Is there a complete gap above band 4 of a hexagonal lattice with plane group p31m?

An atom in the infinite continuum has H = −∇² + V with

V = −0.6 [cos x + cos y + cos(x − y)] + 0.6 [sin(2x − y) − sin(x − 2y) − sin(x + y)].

The coordinates are the phases bᵢ·r of the cell's reciprocal basis, so ∇² = ∂x² + ∂x∂y + ∂y², with energies in units of ħ²b₁²/2m. Reciprocal vectors G = (h, j) have integer entries, and |G|² = h² + hj + j². Bound Δ = min E₅(k) − max E₄(k), over the whole Brillouin zone of the primitive cell.

Bounds are rounded outwards (lower ones down, upper ones up), and squared distances are rounded up. Percentages and bounds on Δ come from the printed numbers, unless marked “before rounding” or “by slope”.

Term by term V ≥ −(0.6×3 + 0.6×3) = −3.6, and subdividing the cell proves V ≥ v = −1.81. Treated as separate oscillators (uncertified), the wells give Δ ≈ 0.72.

well at (in units of π) | per primitive cell | V | curvatures κ | quanta √(2κ) | lowest level
(0, 0) | 1 | −1.80 | 0.900, 0.900 | 1.34, 1.34 | −0.46
(0, 1/2) | 3 | −1.80 | 0.900, 3.30 | 1.34, 2.57 | 0.16

Symmetry and time reversal leave 1/12 of the zone, a triangle with corners Γ = (0, 0), M = (1/2, 0) and K = (1/3, 1/3), where |k|² ≤ 1/3. Plane waves up to a cutoff give upper bounds. On the rest H(k) ≥ d(G) = (|G| − |k|max)² − 1.81. If every d exceeds 1.4, subtracting Σ V|G⟩⟨G|V/(d − 1.4) over them (Schur) gives a lower matrix, whose levels below 1.4 are lower bounds at every k. Where a coarse search puts the edges, the two matrices give:

G² up to | waves | least d | E₄ at K | E₅ at (1/5, 1/5)
3 | 13 | (√4 − 0.577)² − 1.81 ≈ 0.2 | ≤ 1.192, no lower bound | ≤ 1.344, no lower bound
4 | 19 | (√7 − 0.577)² − 1.81 ≈ 2.5 | [0.796, 1.045] | [1.052, 1.246]
13 | 55 | (√16 − 0.577)² − 1.81 ≈ 9.9 | [0.98095, 0.98140] | [1.20719, 1.20741]
27 | 97 | (√28 − 0.577)² − 1.81 ≈ 20.4 | [0.981050, 0.981053] | [1.207272, 1.207274]

With 97 waves, the symmetry points and corners show that Δ ≤ 1.301 − 0.981 = 0.32:

k | levels for V = 0 | lower bands, roughly | E₄ | E₅
Γ | 0, 1 (×6) | −0.70, 0.18, 0.18 | [0.653, 0.654] | [1.319, 1.320]
M | 1/4 (×2), 3/4 (×2), 7/4 (×4) | −0.67, 0.04, 0.14 | [0.860, 0.861] | [1.318, 1.319]
K | 1/3 (×3), 4/3 (×3) | −0.67, 0.07, 0.07 | [0.981, 0.982] | [1.300, 1.301]

In between, use that H(k) − |k|² is affine in k. Cut the domain into six cells and freeze the four lowest states of each centre. Their top Ritz value is at least E₄ and convex in k, so the corners prove E₄ ≤ 1.040:

corners | top Ritz value there
Γ, M, (1/6, 1/6) | 0.721, 1.033, 0.823
(1/6, 1/6), (1/3, 1/12), (1/4, 1/4) | 0.823, 0.873, 0.934
(1/4, 1/4), (1/3, 1/12), K | 0.929, 0.885, 1.040
(1/3, 1/12), (5/12, 1/6), (1/3, 5/24) | 0.866, 0.927, 0.936
(1/3, 1/12), M, (5/12, 1/6) | 0.871, 0.871, 0.926
(1/3, 5/24), (5/12, 1/6), K | 0.938, 0.930, 1.019

For E₅, cut the domain afresh, and in each cell add to the lower matrix a large multiple of the projector on the centre's four lowest states. That has rank four, so the least eigenvalue μ is still at most E₅. For any point c, μ − |k − c|² is concave in k, so its least value at the corners bounds the whole cell. With rounded entries this gives E₅ ≥ 1.186:

corners | μ there | c | squared distance to c | least difference
Γ, (1/4, 0), (1/6, 1/6) | 1.270, 1.211, 1.193 | (0.17, 0.16) | 0.082, 0.020, 0.001 | 1.188
(1/6, 1/6), (1/3, 1/12), (1/4, 1/4) | 1.196, 1.227, 1.214 | (0.17, 0.17) | 0.001, 0.021, 0.020 | 1.194
(1/4, 0), (1/3, 1/12), (1/6, 1/6) | 1.218, 1.231, 1.191 | (1/6, 1/6) | 0.021, 0.021, 0 | 1.191
(1/4, 0), M, (1/3, 1/12) | 1.186, 1.301, 1.244 | (1/4, 0) | 0, 0.063, 0.021 | 1.186
(1/4, 1/4), (1/3, 1/12), K | 1.214, 1.226, 1.252 | (0.27, 0.21) | 0.002, 0.013, 0.028 | 1.212
(1/3, 1/12), M, K | 1.237, 1.306, 1.218 | (0.33, 0.25) | 0.028, 0.049, 0.008 | 1.209

Conversely, E₄ ≥ 0.9810509 at K and E₅ ≤ 1.2067276 at about (0.189, 0.189), found by the bisection below, so Δ ≤ 0.2256767. The slack is the distance to that, as a share of its size. Now bisect the worst cell repeatedly, each half keeping its parent's bound if that is better. Here the corner values and distances aren't rounded. For comparison, the last column uses only that √(E + 1.81) has slope at most 1 in k, with at least as many cells.

cells | max E₄ ≤ | min E₅ ≥ | Δ ≥ | slack | time | Δ ≥, by slope
1 + 1 | 1.122 | 1.067 | −0.055 | 124% | 14 ms | −1.958
6 + 6 | 1.040 | 1.186 | 0.146 | 35% | 0.1 s | −0.726
24 + 24 | 0.9813 | 1.2050 | 0.2237 | 0.88% | 0.4 s | −0.166
100 + 100 | 0.9810521 | 1.2067266 | 0.2256745 | 0.00097% | 1.8 s | 0.082

So 0.2256745 ≤ Δ ≤ 0.2256767, and the gap is complete. Before rounding, the cutoff's uncertainty in the two levels behind the upper bound makes up 96% of this interval. Discarding the cells whose bounds rule them out puts the maximum within 0.0012 of K and the minimum within 0.008 of (0.189, 0.189), up to symmetry, so the gap is indirect. The symmetry points and corners alone overestimate Δ by at least 1.3 − 0.982 − 0.2257 = 0.0923. The oscillator estimate is about 3.2 times the gap.

The same proof at other depths gives:

V scaled by | max E₄ | min E₅ | Δ
0.25 | [1.320, 1.322] | [1.047, 1.048] | [−0.275, −0.272]
0.5 | [1.266, 1.267] | [1.111, 1.112] | [−0.156, −0.154]
0.75 | [1.149, 1.150] | [1.169, 1.170] | [0.019, 0.021]
1 | [0.9810509, 0.9810521] | [1.2067266, 1.2067276] | [0.2256745, 0.2256767]

The gap opens between 0.5 and 0.75 times this depth.